Certified bond orders and charges of a C₁₂H₈ dianion with two pentagons and one heptagon in the Hubbard model

The neutral parent is C₁₂H₈, with the SMILES C1=CC=C2C=CC3=C2C(=C1)C=C3. Its 12 carbons, numbered in that order, have one π orbital each, and the 14 bonds are 1–2–…–10, 11–12, 1–10, 4–8, 7–12 and 9–11. The Hamiltonian is H = −t Σ hᵢⱼ + U Σ nᵢ↑nᵢ↓, where hᵢⱼ = Σσ (c†ᵢσ cⱼσ + h.c.) hops along a bond. Here t = 1 and U = 1.5, so energies are in units of t.

Consider the lowest state of this finite lattice model with 14 π electrons and total spin S = Sᶻ = 0, or the equal mixture if there are several. We bound its expectation values of 12 local operators X, such as h₁,₁₀, n₆, n₃↑n₃↓ and S₁·S₁₀. A bond's order is ⟨hᵢⱼ⟩/2.

Bounds are rounded outwards (lower ones down, upper ones up, after a tiny safety margin that can shift even round values). Ratios and percentages come from the printed numbers.

The Hückel levels are −2.481, −1.708, −1.683, −1, −0.831, −0.480, 0.285, 0.594, 1.310, 1.901, 1.919 and 2.175, so 14 free electrons close a shell below a gap of 0.309. Atom by atom, the frontier orbitals are (0.32, −0.32, −0.23, 0.39, 0.12, −0.42, 0, 0, −0.39, 0.23, −0.12, 0.42) at 0.285 and (0.33, 0.33, −0.52, −0.02, 0.22, −0.11, −0.15, 0.31, −0.02, −0.52, 0.22, −0.11) at 0.594. A Lanczos vector of spin 0 over 627,264 determinants shows that the lowest singlet has ⟨H⟩ ≤ −10.0462, against −9.6388 for the best determinant found, a correlation energy of 0.4074. So that singlet's ⟨X⟩ lies between the least and greatest values over all moments that obey its ceiling on ⟨H⟩, make ⟨A†B⟩ a positive semidefinite matrix, and have ⟨A†Z⟩ = 0 for Z = Σnᵢ − 14 and the total Sᶻ and S⁺. They are also invariant under spin rotations and the symmetry (1↔2, 3↔10, 4↔9, 5↔11, 6↔12). A and B run over 1, cᵢσ, nᵢ, nᵢ↑nᵢ↓, cᵢ↑cᵢ↓ and the spins Sᵢ and the families below, together with adjoints, spin-rotated images and i ↔ j.

level | added | moments | ⟨H⟩ ≥ | room under the ceiling | room/correlation energy | seconds for all X
1 | nᵢ↓cᵢ↑ on the 12 atoms | 364 | −10.5443 | 0.4981 | 122% | 4.7
2 | Sᶻᵢcⱼ↑ + S⁻ᵢcⱼ↓ on the 14 bonds | 823 | −10.2744 | 0.2282 | 56% | 26
3 | nᵢcⱼ↑ on the 14 bonds | 1575 | −10.2518 | 0.2056 | 50% | 180
4 | stationarity conditions, ⟨[H, A†B]⟩ = 0, true of any eigenstate, for A and B of the form cᵢ↑ or nᵢ↓cᵢ↑ | 1669 | −10.2485 | 0.2023 | 50% | 200

Each end of each interval on ⟨X⟩ has its own verified certificate.

X | free electrons | level 1 | level 2 | level 3 | level 4 | symmetry-averaged trial state
h₁₂ | 0.859 | [0.02, 1.80] | [0.28, 1.59] | [0.333, 1.561] | [0.560, 1.403] | 0.815
h₁,₁₀ | 1.609 | [0.52, 1.82] | [0.82, 1.75] | [0.849, 1.730] | [0.936, 1.634] | 1.534
h₃₄ | 0.840 | [0.29, 1.50] | [0.48, 1.30] | [0.512, 1.278] | [0.659, 1.135] | 0.827
h₄₅ | 1.209 | [0.49, 1.57] | [0.75, 1.45] | [0.770, 1.431] | [0.905, 1.270] | 1.163
h₄₈ | 0.934 | [0.39, 1.28] | [0.57, 1.19] | [0.593, 1.173] | [0.740, 1.044] | 0.920
h₁,₁₀ − h₁₂ | 0.750 | [−1.21, 1.63] | [−0.71, 1.35] | [−0.657, 1.298] | [−0.431, 0.999] | 0.719
n₃ | 0.992 | [0.76, 1.51] | [0.84, 1.36] | [0.860, 1.343] | [0.992, 1.255] | 1.028
n₆ | 1.316 | [0.81, 1.59] | [0.95, 1.49] | [0.962, 1.474] | [1.073, 1.350] | 1.275
n₃↑n₃↓ | 0.246 | [0.02, 0.54] | [0.08, 0.41] | [0.091, 0.399] | [0.138, 0.350] | 0.202
n₆↑n₆↓ | 0.433 | [0.04, 0.62] | [0.13, 0.54] | [0.140, 0.521] | [0.186, 0.449] | 0.367
S₁·S₁₀ | −0.243 | [−0.64, 0.64] | [−0.48, −0.03] | [−0.461, −0.048] | [−0.440, −0.067] | −0.330
S₃·S₄ | −0.066 | [−0.62, 0.62] | [−0.33, 0.05] | [−0.307, 0.036] | [−0.297, 0.021] | −0.080

Level 4 proves that atom 6 has a negative π charge. No level proves that bond 1–10 has a higher order than 1–2, that the interaction lowers ⟨n₃↑n₃↓⟩, that the interaction lowers ⟨S₁·S₁₀⟩ or that atom 3 has a negative π charge, as in the trial state. Subtracting level 4's intervals of h₁,₁₀ and h₁₂ would give [−0.467, 1.074], 1.08 times as wide as bounding the difference itself. Stationarity narrows the intervals by 7% for S₃·S₄ up to 48% for h₄₈.

A worse trial state raises the ceiling. At level 3 the interval for h₁₂ then grows like this:

ceiling raised by | room | interval | width/√room
0 | 0.2056 | [0.333, 1.561] | 2.7
0.2 | 0.4056 | [0.044, 1.732] | 2.7
0.6 | 0.8056 | [−0.378, 1.912] | 2.6
3 | 3.2056 | [−1.643, 2.001] | 2.0

From the first row to the third, the width goes as the room to the power 0.46, near the ½ expected if the least energy at fixed ⟨X⟩ is quadratic in ⟨X⟩.